Intermediate Hamiltonians for the Gaussian-screened Coulomb potential

In the continuum in three dimensions, H = −½∇² + V(r) in atomic units, with V(r) = −e^(−0.25r²)/r. Bound the lowest level E with ℓ = 0, by splitting off a solvable Coulomb Hamiltonian H₀ and projecting the rest on N functions. Errors, in brackets, are relative to the binding energy.

Bounds are rounded outwards (lower ones down, upper ones up), and the Sturmians' κ and Z in the safe direction. Errors come from the printed numbers.

Write H = H₀ + W with W > 0. By Cauchy–Schwarz, W ≥ Σ|i⟩(B⁻¹)ᵢⱼ⟨j| for any N functions, where Bᵢⱼ = ⟨i|1/W|j⟩. Bazley takes H₀'s lowest eigenstates, so the levels are bounded below by those of an N×N matrix, but capped at the first level of H₀ that is left out. Ritz's upper bound uses ⟨i|W|j⟩ in place of B⁻¹. Integrals and eigenvalues are enclosed in interval arithmetic, and errors are measured from the middle of a validated node count's interval. The tables give that matrix's lowest eigenvalue, the cap, and the resulting bounds.

For ℓ = 0, −0.26147562 < E < −0.26147561. The base potential −1.05/r leaves W = 1.05/r − e^(−0.25r²)/r. H₀'s levels begin −0.55125, −441/3200 and −49/800, and its first two reduced radial functions are r e^(−21r/20) and (1 − 21r/40)r e^(−21r/40). In the first, ⟨1/W⟩ ≈ 3.51895, whose inverse 0.284176 replaces ⟨W⟩ ≈ 0.290967. For N = 2, with normalized functions, B ≈ [[3.51895, 0.00195224], [0.00195224, 5.64590]] and B⁻¹ ≈ [[0.284176, −0.0000982623], [−0.0000982623, 0.177120]].
N | matrix's lowest | cap | lower | Ritz
1 | −0.26707 | −441/3200 | −0.2671 (2.2%) | −0.2602 (0.49%)
2 | −0.26707 | −49/800 | −0.2671 (2.2%) | −0.2602 (0.49%)
3 | −0.26707 | −441/12800 | −0.2671 (2.2%) | −0.2603 (0.45%)
4 | −0.26706 | −0.02205 | −0.2671 (2.2%) | −0.2603 (0.45%)
6 | −0.26706 | −9/800 | −0.2671 (2.2%) | −0.2603 (0.45%)

Bound Coulomb states are not complete, but the Sturmians Sₙ, which are r e^(−κr) times Laguerre polynomials orthonormal in the weight 1/r, are. With a base −Z/r, they make H₀ + ½κ² diagonal, with entries κ(n + 1) − Z for n = 0, 1, …. Projecting W on Sₙ/r then proves E ≥ −½κ² if that diagonal plus B⁻¹ is positive, and no omitted entry is negative. Any Z ≥ 1 keeps W positive, and Z is taken about as large as the omitted entries allow. The Ritz column uses its own κ, at which −½κ² is its result. For N = 1, κ = 0.736 and Z = 1.47 give the entries −0.734 and 0.002, and B⁻¹ ≈ 0.734542 lifts the first to 0.00054. For N = 2, κ = 0.7246 and Z = 2.1 give the entries −1.3754, −0.6508 and 0.0738. Then B ≈ [[0.71061791, 0.12303877], [0.12303877, 0.61587468]], and the sum [[0.082247, −0.29121], [−0.29121, 1.0311]] has determinant 1.6×10⁻⁶.
N | κ | Z | lower | Sturmian Ritz | time
1 | 0.736 | 1.47 | −0.2709 (3.6%) | none found | 50 ms
2 | 0.7246 | 2.1 | −0.2626 (0.43%) | −0.248 (5.2%) | 0.2 s
3 | 0.7234 | 2.8 | −0.26166 (0.071%) | −0.26056 (0.35%) | 0.4 s
4 | 0.723246 | 3.6 | −0.261543 (0.026%) | −0.26131 (0.063%) | 0.6 s
6 | 0.7231634 | 5 | −0.2614827 (0.0027%) | −0.261386 (0.034%) | 0.9 s
From below, two Sturmians beat the best result with six bound states.